Ising model on the Shastry–Sutherland lattice, with J₁, J₂, J₅, J₆, J₇ and h

The infinite Shastry–Sutherland lattice has sites (1,−2), (−2,−1), (2,1), (−1,2), repeated with periods (6,0) and (0,6), with metric R² = x² + y². Each site has a spin σ = ±1, and H = Σ J σᵢσⱼ − Σ h σᵢ, counting each pair once, with couplings labelled by symmetry class.

class | R² | example | pairs per site
1 | 8 | (4,−1) to (2,1) | 1/2
2 | 10 | (2,1) to (−1,2) | 2
5 | 34 | (1,−2) to (−4,1) | 2
6 | 36 | (−4,1) to (2,1) | 2
7 | 58 | (−5,−2) to (2,1) | 2

Bound the ground-state energy per site, E₀, for (J₁, J₂, J₅, J₆, J₇, h) = (−20, 5, 2, 4, −3, 12), (−4, 1, 1, 1, −1, 9), (6, 2, −2, 1, 1, 14) and (8, 2, −5, −1, 5, 7).

With spatial averages M = ⟨σ⟩ and C = ⟨σᵢσⱼ⟩, the energy per site is E = (1/2)J₁C₁ + 2J₂C₂ + 2J₅C₅ + 2J₆C₆ + 2J₇C₇ − hM. An inequality that holds in every state of a small cluster can be averaged over all the cluster's symmetry images. That makes it a linear constraint on these moments in any configuration, periodic or not. Below, a, b, c, … are the values on a cluster's sites, in order, and brackets give the classes of their pairs. Each step adds a constraint that the last optimum violates, and minimizes E again. The steps were picked from a wider search, with the final certificate known.

For (−20, 5, 2, 4, −3, 12), E = −12M − 10C₁ + 10C₂ + 4C₅ + 8C₆ − 6C₇. Term by term, E ≥ −50 at the moments (M, C₁, C₂, C₅, C₆, C₇) = (1, 1, −1, −1, −1, 1).
On the pair a (−4,1), b (2,1) [in class 6], L₁ = ⟨(1−a)(1−b)⟩ = 1 − 2M + C₆ ≥ 0. It was −2 at the last optimum; now linear programming gives E ≥ −38 at (0, 1, −1, −1, −1, 1).
On the triangle a (1,−2), b (8,1), c (1,4) [ac in class 6; ab, bc in 7], ⟨(a−b+c)²⟩ = 3 + 2C₆ − 4C₇ ≥ 1, as the sum is odd, so L₂ = 1 + C₆ − 2C₇ ≥ 0. It was −2; now E ≥ −34 at (1, 1, −1, −1, 1, 1).
On (1,−2), (−4,1) [in class 5], L₃ = ⟨(1−a)(1−b)⟩ = 1 − 2M + C₅ ≥ 0. It was −2; now E ≥ −32 at (0, 1, −1, −1, −1, 0).
On (1,−2), (2,1), (1,4) [ab, bc in 2; ac in 6], (a+b+c)² ≥ 1 gives L₄ = 1 + 2C₂ + C₆ ≥ 0. It was −2; now E ≥ −26 at (1, 1, −1, 1, 1, 1).
On (2,1), (−1,2) [in class 2], L₅ = ⟨(1−a)(1−b)⟩ = 1 − 2M + C₂ ≥ 0. It was −2; now E ≥ −70/3 at (1/3, 1, −1/3, −1/3, −1/3, 1/3).
On a (1,−2), b (−4,1), c (2,1), d (1,4) [ac, cd in 2; ab, bd in 5; ad, bc in 6], ⟨(a+b+c+d−1)²⟩ = 5 − 8M + 4C₂ + 4C₅ + 4C₆ ≥ 1, so L₆ = 1 − 2M + C₂ + C₅ + C₆ ≥ 0. It was −2/3; now E ≥ −22 at (0, 1, −1, −1, 1, 1).
On (1,−2), (2,1), (8,1) [ab in 2; bc in 6; ac in 7], (a+b−c)² ≥ 1 gives L₇ = 1 + C₂ − C₆ − C₇ ≥ 0. It was −2; now E ≥ −21 at (1/4, 1, −1/2, 0, 0, 1/2).
On (4,−1), (2,1), (−1,2) [ab in 1; bc in 2; ac in 5], (b+c−a)² ≥ 1 gives L₈ = 1 − C₁ + C₂ − C₅ ≥ 0. It was −1/2; now E ≥ −20 at (0, 1, −1/2, −1/2, 0, 1/2).
The certificate is E + 20 = (5/2)L₂ + (1/2)L₄ + 6L₆ + L₇ + 2L₈ + 8(1 − C₁), in which no term is negative. From above, a search of periodic cells suggests σ = −1 only where x − y ≡ 1, 5, 7, 11, 15, 21 mod 24 (16-site cell). Per cell 0 of 8, 24 of 32, 24 of 32, 16 of 32 and 8 of 32 pairs are antiparallel, which matches the optimum, so E₀ = −20.
Relative to the ordering energy (a uniformly random configuration’s energy minus this one’s), 20, the gap went 150%, 90%, 70%, 60%, 30%, 17%, 10%, 5.0%, 0, and dropping one constraint reopens it to 20% (L₂), 3.3% (L₄), 17% (L₆), 10% (L₇) or 5.0% (L₈). For general couplings the multipliers are (2J₆ − J₂ − J₅ − 3J₇)/4 on L₂, (3J₂ + 3J₅ + 2J₆ + J₇ − 2h)/4 on L₄, h/2 on L₆, (J₂ + J₅ − 2J₆ − J₇)/2 on L₇, (h − 4J₅)/2 on L₈ and (4J₅ − J₁ − h)/2 on (1 − C₁). Varying h alone, the proof holds for 8 ≤ h ≤ 13.

For (−4, 1, 1, 1, −1, 9), E = −9M − 2C₁ + 2C₂ + 2C₅ + 2C₆ − 2C₇. With L₁ to L₈, E ≥ −15/2 at (1/2, 1, 0, 0, 0, 1/2).
The certificate is E + 15/2 = (3/4)L₁ + L₂ + (7/4)L₃ + (7/4)L₅ + (1/4)L₆ + 2(1 − C₁). Take σ = −1 only where x − y ≡ 1, 5, 15 mod 24 (16-site cell). Per cell 0 of 8, 16 of 32, 16 of 32, 16 of 32 and 8 of 32 pairs are antiparallel, which matches the optimum, so E₀ = −15/2.
Relative to the ordering energy, 15/2, dropping one constraint reopens the gap to 20% (L₁), 13% (L₂), 47% (L₃) or 2.2% (L₆). Dropping just L₅ costs nothing. The simpler choice of σ = +1 everywhere has moments (1, 1, 1, 1, 1, 1), so the certificate's nonzero term is L₆ = 2, and it lies (1/4)·2 = 1/2 above the lower bound.

For (6, 2, −2, 1, 1, 14), E = −14M + 3C₁ + 4C₂ − 4C₅ + 2C₆ + 2C₇. With L₁ to L₈, E ≥ −17 at (1, −1, 1, 1, 1, −1).
On (4,−1), (2,1) [in class 1], L₉ = ⟨(1−a)(1−b)⟩ = 1 − 2M + C₁ ≥ 0. It was −2; now E ≥ −41/3 at (1/3, −1/3, −1/3, 1, −1/3, −1).
On (−5,−2), (2,1) [in class 7], L₁₀ = ⟨(1−a)(1−b)⟩ = 1 − 2M + C₇ ≥ 0. It was −2/3; now E ≥ −37/3 at (1/3, −1/3, −1/3, 1, −1/3, −1/3).
On (4,−1), (−1,2), (1,4) [bc in 1; ab, ac in 5], (b+c−a)² ≥ 1 gives L₁₁ = 1 + C₁ − 2C₅ ≥ 0. It was −4/3; now E ≥ −29/3 at (1/3, −1/3, −1/3, 1/3, −1/3, −1/3).
On a (1,−2), b (2,1), c (8,1), d (1,4) [ab, bd in 2; ad, bc in 6; ac, cd in 7], ⟨(a+b+c+d−1)²⟩ = 5 − 8M + 4C₂ + 4C₆ + 4C₇ ≥ 1, so L₁₂ = 1 − 2M + C₂ + C₆ + C₇ ≥ 0. It was −2/3; now E ≥ −9 at (1/2, 0, 0, 1/2, 0, 0).
On a (−2,−1), b (4,−1), c (−1,2), d (5,2), e (1,4), f (−2,5), add these lines, whose means follow the arrows:
  −(b + e) − 2(a + c + d + f) → −10M
  ce → C₁
  ac + bd + cf + ef → 4C₂
  −be → −C₅
  ab + af + cd → 3C₆
  ad + df → 2C₇
Over 2⁶ states the least sum is −5, so L₁₃ = 5 − 10M + C₁ + 4C₂ − C₅ + 3C₆ + 2C₇ ≥ 0. It was −1/2; now E ≥ −79/9 at (5/9, 1/9, 1/9, 5/9, 1/9, 1/9).
The certificate is E + 79/9 = (2/3)L₁ + (20/9)L₅ + (7/9)L₉ + (10/9)L₁₀ + (16/9)L₁₁ + (4/9)L₁₃. Take σ = −1 only at (4,−7), (−1,−4), (7,−2), (2,1), (−7,2), (−2,5), (8,7), (−5,10), with periods (18,0), (0,18) (36-site cell). Per cell 8 of 18, 32 of 72, 16 of 72, 32 of 72 and 32 of 72 pairs are antiparallel, which matches the optimum, so E₀ = −79/9.
Relative to the ordering energy, 79/9, the gap went 94%, 56%, 41%, 10%, 2.5%, 0, and dropping one constraint reopens it to 4.1% (L₁), 7.8% (L₅), 7.1% (L₉), 25% (L₁₀), 25% (L₁₁) or 2.5% (L₁₃). As C₁ = 1/9 − (2/3)L₁ − (8/9)L₅ + (8/9)L₉ − (4/9)L₁₀ − (1/9)L₁₁ + (2/9)L₁₃, any configuration within ε of E₀ has 1/9 − ε ≤ C₁ ≤ 1/9 + (8/7)ε.

For (8, 2, −5, −1, 5, 7), E = −7M + 4C₁ + 4C₂ − 10C₅ − 2C₆ + 10C₇. With L₁ to L₁₃, E ≥ −62/3 at (0, −1/3, −1, 1/3, 1, −1).
On (−4,1), (2,1), (1,4) [bc in 2; ac in 5; ab in 6], (b+c−a)² ≥ 1 gives L₁₄ = 1 + C₂ − C₅ − C₆ ≥ 0. It was −4/3; now E ≥ −17 at (0, −1, −1/2, 0, 1/2, −1).
On the sites of L₂, (a+b+c)² ≥ 1 gives L₁₅ = 1 + C₆ + 2C₇ ≥ 0. It was −1/2; now E ≥ −16 at (0, −1, 0, 0, 1, −1).
On the sites of L₇, (a−b+c)² ≥ 1 gives L₁₆ = 1 − C₂ − C₆ + C₇ ≥ 0. It was −1; now E ≥ −137/9 at (1/9, −7/9, −1/3, 1/9, 5/9, −7/9).
On (2,1), (−1,2), (1,4) [bc in 1; ab, ac in 2], (a+b+c)² ≥ 1 gives L₁₇ = 1 + C₁ + 2C₂ ≥ 0. It was −4/9; now E ≥ −119/8 at (1/8, −1/2, −1/4, 1/4, 1/2, −3/4).
On a (2,−5), b (−5,−2), c (1,−2), d (−2,−1), e (2,1), f (−1,2), g (5,2), k (−2,5), add:
  −2(a + b + g + k) → −8M
  −(ac + bd + eg + fk) → −4C₂
  2(ab + ag + bk + gk) + af + be + ck + dg → 12C₇
Over 2⁸ states the least sum is −8, so L₁₈ = 2 − 2M − C₂ + 3C₇ ≥ 0. It was −1/4; now E ≥ −29/2 at (1/6, −1/3, −1/3, 1/3, 1/3, −2/3).
On a cluster of 16 sites, optimized weights (not listed), checked on all 2¹⁶ states, give L₁₉ = 26 − 21M + 6C₁ + 11C₂ − 11C₅ − 2C₆ + 21C₇ ≥ 0. It was −3/2; now E ≥ −85/6 at (1/18, −4/9, −5/18, 5/18, 4/9, −13/18).
The certificate is E + 85/6 = (61/24)L₁₁ + (89/36)L₁₄ + (11/12)L₁₅ + (1/8)L₁₇ + (7/6)L₁₈ + (2/9)L₁₉. Take σ = −1 only where y ≡ 1, 2, 5, 7, 10, 11, 16, 20 mod 24 (16-site cell). Per cell 6 of 8, 20 of 32, 12 of 32, 8 of 32 and 28 of 32 pairs are antiparallel, and the moments are (0, −1/2, −1/4, 1/4, 1/2, −3/4), so −85/6 ≤ E₀ ≤ −14. The gap, (2/9)·(3/4) = 1/6, comes from L₁₉ = 3/4. The search did not close it.
Relative to the ordering energy, 14, the gap went 48%, 21%, 14%, 8.7%, 6.3%, 3.6%, 1.2%, and dropping one constraint widens it to 36% (L₁₁), 9.9% (L₁₄), 7.5% (L₁₅), 1.4% (L₁₇), 3.1% (L₁₈) or 3.6% (L₁₉). The simpler choice of σ = −1 only where y ≡ 1, 5 mod 9 (12-site cell) has moments (1/3, −1/3, −1/3, 1/3, 1/3, −1/3), so the certificate's nonzero terms are L₁₅ = 2/3, L₁₈ = 2/3 and L₁₉ = 2, and it lies (11/12)·(2/3) + (7/6)·(2/3) + (2/9)·2 = 11/6 above the lower bound.

The searches whose results were kept took 2 s.